LiH³⁺ at a bond length of 2 in a trap: a short moment bootstrap, with its complete proof

An electron moves around two fixed nuclei on the z axis: A, of charge 3, at z = −1, and B, of charge 1, at z = 1. Its distances are a from A, b from B and r from the origin. A harmonic trap of frequency 2.5 is centred on the origin. E is the ground-state energy. In atomic units, without the constant Coulomb energy between A and B,
  H = −∇²/2 + V, with V = −3/a − 1/b + 25r²/8.
A large variational calculation gives a computed E, which guides the searches but is not used in the proofs. The task is to bound E from both sides without a basis set, by a proof that can be checked by hand.

Use the prolate spheroidal coordinates λ = (a + b)/2 and μ = (a − b)/2, and let p = λ² − μ², so that λ ≥ 1, −1 ≤ μ ≤ 1 and V = 25(−1 + λ² + μ²)/8 − 4λ/p + 2μ/p. The lowest state is unique and has no nodes, so it is a function of λ and μ. With Δ = ∇²,
  |∇λ|² = (λ² − 1)/p, |∇μ|² = (1 − μ²)/p, ∇λ·∇μ = 0, Δλ = 2λ/p, Δμ = −2μ/p.

Let ψ be the lowest state, ⟨X⟩ the mean of X with weight |ψ|², and g = ∇ ln ψ. For any function f, ⟨f(H − E)⟩ = 0, which after integrating by parts reads
  ⟨f|g|²/2 + f(V − E) − Δf/4⟩ = 0.
For any vector field Y, integrating by parts gives
  ⟨Y·g + div Y/2⟩ = 0,
where div(h∇v) = ∇h·∇v + hΔv. Here Y and ∇f must stay bounded near the charges, have no jumps, and grow at most like a power, so that no boundary term is left. The bootstrap keeps a few of these identities, forgets that they come from a wave function, and allows any probability distribution of the configuration and of g that satisfies them. The bound is the lowest energy of any allowed distribution. An identity that this distribution already satisfies can't improve it alone. One that it violates may not either, if other distributions tie with it. To prove a bound, add the identities with multipliers, so that f and Y become sums. Completing the square in g gives
  ⟨f(V − E) − Δf/4 + div Y/2 − |Y|²/(2f)⟩ ≤ 0, provided that f ≥ 0.
So if the function in these brackets is nowhere negative with E₀ in place of E, then (E − E₀)⟨f⟩ ≥ 0, and E ≥ E₀. “Proved” means that this was verified rigorously for all configurations by Bernstein subdivision. Proved bounds are rounded outwards. Limits are for ε → 0⁺, and a vanishing probability can still add to a mean that is large there. The distributions are rounded, so they meet even the kept identities only to within about 3% of their terms.

Each round scans a list of 18 simple identities for single additions, taking each f with its matching Y. It also looks for groups, by adding all the identities up to some degree and, if they gain, dropping the least useful in turn. It sets aside additions that gain too little, are numerically doubtful, or would bring more than 6 new identities or 10 in all. Of the rest it keeps the one with the largest estimate of ln(old gap/new gap)/(n + 1), even if another has a better bound. Here n is the number of identities added, and the gap is to the computed E. Any other additions shown are picked afterwards, and only if their bounds are worse and don't nearly tie. The tests on the distributions also come afterwards, and play no part in the choice.

Start with (1) and (2):
  (1) f = 1: ⟨|g|²⟩/2 + 25⟨−1 + λ² + μ²⟩/8 − 4⟨λ/p⟩ + 2⟨μ/p⟩ − E = 0.
  (2) Y = ∇λ: ⟨∇λ·g⟩ + ⟨λ/p⟩ = 0.
With f = 1 and Y = 6.1∇λ, E ≥ −13.4 is proved.
The allowed distribution with the lowest energy is about this one (computed), which no wave function has:
  probability 1 at λ = 1.085, μ = −1 (on the axis, 0.085 from A), with g = −6.1∇λ

Round 1. Some of the candidate identities, tested on this distribution with E = −13.4:
  (3) Y = μ∇λ: ⟨μ∇λ·g⟩ + ⟨λμ/p⟩ = 0.
    Here the left side is 6.10 − 6.12 ≈ −0.02.
  (4) Y = ∇μ: ⟨∇μ·g⟩ − ⟨μ/p⟩ = 0.
    Here the left side is 0 + 5.64 ≈ 5.64.
  (5) Y = μ∇μ: ⟨μ∇μ·g⟩ + ⟨1/p⟩/2 − 3⟨μ²/p⟩/2 = 0.
    Here the left side is 0 + 2.82 − 8.46 ≈ −5.64.
Adding identities to those kept so far would give (computed):
  (3): no gain (meaning under about 1% of what is left to gain)
  (4): E ≥ −4.0
  (5): E ≥ −2.5
Keep (5). With f = 1 and Y = 3.8∇λ − 2.5μ∇μ, E ≥ −2.47 is proved.
The allowed distribution with the lowest energy is about this one (computed), which no wave function has:
  probability 1 at λ = 1.139, μ = −0.83 (0.31 from A), with g = −3.8∇λ − 2.08∇μ

Round 2. Some of the candidate identities, tested on this distribution with E = −2.47:
  (4) as above.
    Here the left side is −1.06 + 1.36 ≈ 0.30.
  (6) f = μ: ⟨μ|g|²⟩/2 + ⟨μ/p⟩/2 − 4⟨λμ/p⟩ + 2⟨μ²/p⟩ + 25⟨μ(−1 + λ² + μ²)⟩/8 − E⟨μ⟩ = 0.
    Here the left side is −3.85 − 0.68 + 6.22 + 2.26 − 2.56 − 2.05 ≈ −0.66.
  (3) as above.
    Here the left side is 1.54 − 1.55 ≈ −0.01.
  (7) Y = λ∇λ: ⟨λ∇λ·g⟩ + 3⟨λ²/p⟩/2 − ⟨1/p⟩/2 = 0.
    Here the left side is −2.12 + 3.20 − 0.82 ≈ 0.26.
  (8) Y = λ∇μ: ⟨λ∇μ·g⟩ − ⟨λμ/p⟩ = 0.
    Here the left side is −1.21 + 1.55 ≈ 0.34.
Adding identities to those kept so far would give (computed):
  (4): E ≥ −2.30
  (3) and (6): E ≥ −2.39
  (7): E ≥ −2.01
  (8): E ≥ −2.31
Keep (7). With f = 1 and Y = (1.71 + 2λ)∇λ − 2.29μ∇μ, E ≥ −2.02 is proved.
The allowed distribution with the lowest energy is about this one (computed), which no wave function has:
  probability 0.79 at λ = 1.25, μ = −0.7 (0.55 from A), with g = −4.21∇λ − 1.6∇μ
  probability 0.21 at λ = 1, μ = −0.69 (between A and B, 0.31 from A), with g = −3.71∇λ − 1.58∇μ
  probability 0.81ε at λ = 1, μ = ε − 1 (at A), with g = −3.71∇λ − 2.29∇μ

Round 3. Some of the candidate identities, tested on this distribution with E = −2.02:
  (9) f = λ: ⟨λ|g|²⟩/2 − ⟨λ/p⟩/2 − 4⟨λ²/p⟩ + 25⟨λ(−1 + λ² + μ²)⟩/8 + 2⟨λμ/p⟩ − E⟨λ⟩ = 0.
    Here the left side is 5.45 − 0.86 − 7.83 + 3.56 − 2.65 + 2.42 ≈ 0.09.
  (8) as above.
    Here the left side is −1.08 + 1.33 ≈ 0.25.
  (4) as above.
    Here the left side is −0.93 + 1.20 ≈ 0.27.
Adding identities to those kept so far would give (computed):
  (9): no gain
  (8): E ≥ −1.97
  (4): E ≥ −1.91
Keep (4). With f = 1 and Y = (1.687 + 2λ)∇λ + (0.8 − 1.52μ)∇μ, E ≥ −1.92 is proved.
The allowed distribution with the lowest energy is about this one (computed), which no wave function has:
  probability 0.54 at λ = 1, μ = −0.45 (between A and B, 0.55 from A), with g = −3.69∇λ − 1.48∇μ
  probability 0.3 at λ = 1.254, μ = −1 (on the axis, 0.25 from A), with g = −4.2∇λ − 2.32∇μ
  probability 0.16 at λ = 1.247, μ = −0.45 (0.80 from A), with g = −4.18∇λ − 1.48∇μ
  probability 0.099ε at λ = 1, μ = ε − 1 (at A), with g = −3.69∇λ − 2.32∇μ

Round 4. Some of the candidate identities, tested on this distribution with E = −1.92:
  (10) Y = μ²∇μ: ⟨μ²∇μ·g⟩ + ⟨μ/p⟩ − 2⟨μ³/p⟩ = 0.
    Here the left side is −0.19 − 0.93 + 1.29 ≈ 0.17.
  (11) f = λ²: ⟨λ²|g|²⟩/2 − ⟨(λ² − 1)/p⟩/2 − ⟨λ²/p⟩ − 4⟨λ³/p⟩ + 25⟨λ²(−1 + λ² + μ²)⟩/8 + 2⟨λ²μ/p⟩ − E⟨λ²⟩ = 0.
    Here the left side is 5.80 − 0.18 − 1.73 − 7.96 + 3.25 − 2.52 + 2.42 ≈ −0.92.
  (12) Y = λ²∇λ: ⟨λ²∇λ·g⟩ + 2⟨λ³/p⟩ − ⟨λ/p⟩ = 0.
    Here the left side is −2.41 + 3.98 − 1.53 ≈ 0.04.
  (8) as above.
    Here the left side is −0.97 + 1.08 ≈ 0.11.
Adding identities to those kept so far would give (computed):
  (10): E ≥ −1.788
  (11) and (12): E ≥ −1.905
  (8): no gain
Keep (10). The optimum is near f = 1 and Y = (1.66 + 1.99λ)∇λ + (1.24 − 0.346μ + 0.761μ²)∇μ.
The search goes on, and adds identities in one more round. A short proof is then sought for each round in turn, from the last back, and this is the latest round that gives one. The best bound proved along the way, by Bernstein subdivision, is E ≥ −1.758, with f = 1 + 0.302μ and Y = (1.645 + 2λ + 0.5μ + 0.6λμ)∇λ + (1.57 + 0.238μ + 0.47μ²)∇μ.

For a short proof, settle for E₀ = −1.8. Try larger and larger scales for the multipliers, rounding them to whole numbers one at a time and optimizing the rest again. The shortest proof found has f = 100 and Y = (167 + 199λ)∇λ + (124 − 35μ + 76μ²)∇μ. Then
  Δf = 0
  div Y = −(234 − 334λ + 96μ − 597λ² − 105μ² + 304μ³)/p
  |Y|² = (167 + 199λ)²(λ² − 1)/p + (1 − μ²)(124 − 35μ + 76μ²)²/p
  U = f(V − E₀) − Δf/4 + div Y/2 = −0.5(234 + 466λ − 304μ + 265p − 597λ² − 105μ² − 625λ²p + 304μ³ − 625μ²p)/p
No term of f is negative, so it remains to show that 2fU ≥ |Y|². Multiply by D = λ² − μ², which is positive:
  2DU = −234 − 466λ + 304μ + 332λ² + 370μ² − 304μ³ + 625λ⁴ − 625μ⁴
  D|Y|² = −12513 − 66466λ − 8680μ − 11712λ² + 4697μ² + 66466λ³ + 3360μ³ + 39601λ⁴ − 14297μ⁴ + 5320μ⁵ − 5776μ⁶
  N = D(2fU − |Y|²) = −10887 + 19866λ + 39080μ + 44912λ² + 32303μ² − 66466λ³ − 33760μ³ + 22899λ⁴ − 48203μ⁴ − 5320μ⁵ + 5776μ⁶
Put λ = 1 + w and μ = 2v − 1, with 0 ≤ v ≤ 1 and w ≥ 0. Then
  N = 200 + 9500v + 1888w − 63180v² − 17092w² − 77344v³ + 25130w³ + 1040592v⁴ + 22899w⁴ − 1279232v⁵ + 369664v⁶
    Its terms come closest to cancelling near v = 1, w = 0.27, so try simple squares, including some that are small there, and choose among them by linear programming:
    = 10(1 + 245v)(1 − v²)(2 − 9v)² + 6060v²(1 − v)²(2 − 9v)² + 157(2 − 27w²)²/5 + 623w(3 − 11w)²/3 + 2v(1 − v)(20 + 15v + 158v² + 1049v³ + 60598v⁴) + 172/5 + 20v + 19w + 20v² + 26w²/5 + 7w³/3 + 42w⁴/5
In the final forms, every term is a product of squares and of factors that are nonnegative in the allowed ranges, so N ≥ 0 everywhere, and E ≥ −1.8.

For an upper bound, try ψ = P exp(−S), with S = αλ and P a polynomial. With the parameters optimized (computed), a constant polynomial gives −0.422. Add up to three more terms, one at a time, for as long as each closes at least 5% of the gap to the computed E and leaves the working short.
For the first of them, 11 candidates are tried. The best, and a few of those that do clearly worse, would give:
  μ⁴: −0.423
  μ: −1.301
  λ: −0.447
Keep μ.
The other 10 are tried for the next term, and are listed in the same way:
  μ⁴: −1.546
  μ²: −1.564
  λ: −1.301
Keep μ².
The other nine are tried for the next term, and are listed in the same way:
  μ³: −1.635
  λ²: −1.564
  (1 − μ²)(λ² − 1): −1.564
Keep μ³.

Take S = 17λ/4 and P = 3 − 5μ + 6μ² − 4μ³. By the variational principle E ≤ ⟨WP² + |∇P|²/2⟩/⟨P²⟩, where ⟨X⟩ is now the mean of X with weight exp(−2S). Here
  W = V + ΔS/2 − |∇S|²/2 = 289/(32p) − 25/8 + λ/(4p) + 2μ/p − 289λ²/(32p) + 25λ²/8 + 25μ²/8
  P² = 9 − 30μ + 61μ² − 84μ³ + 76μ⁴ − 48μ⁵ + 16μ⁶
  |∇P|²/2 = (25 − 120μ + 239μ² − 168μ³ − 120μ⁴ + 288μ⁵ − 144μ⁶)/(2p)
The volume element is proportional to λ² − μ², with μ from −1 to 1 and λ from 1 to ∞. Every integrand is then a polynomial times exp(−kλ), and the integrals Aₙ of λⁿ exp(−kλ) obey Aₙ = A₀ + nAₙ₋₁/k.
With the exact means, ⟨P²⟩ ≈ 33.665 and ⟨WP² + |∇P|²/2⟩ ≈ −54.990, which proves E ≤ −1.633.

Together, −1.8 ≤ E ≤ −1.633, a window of 0.167.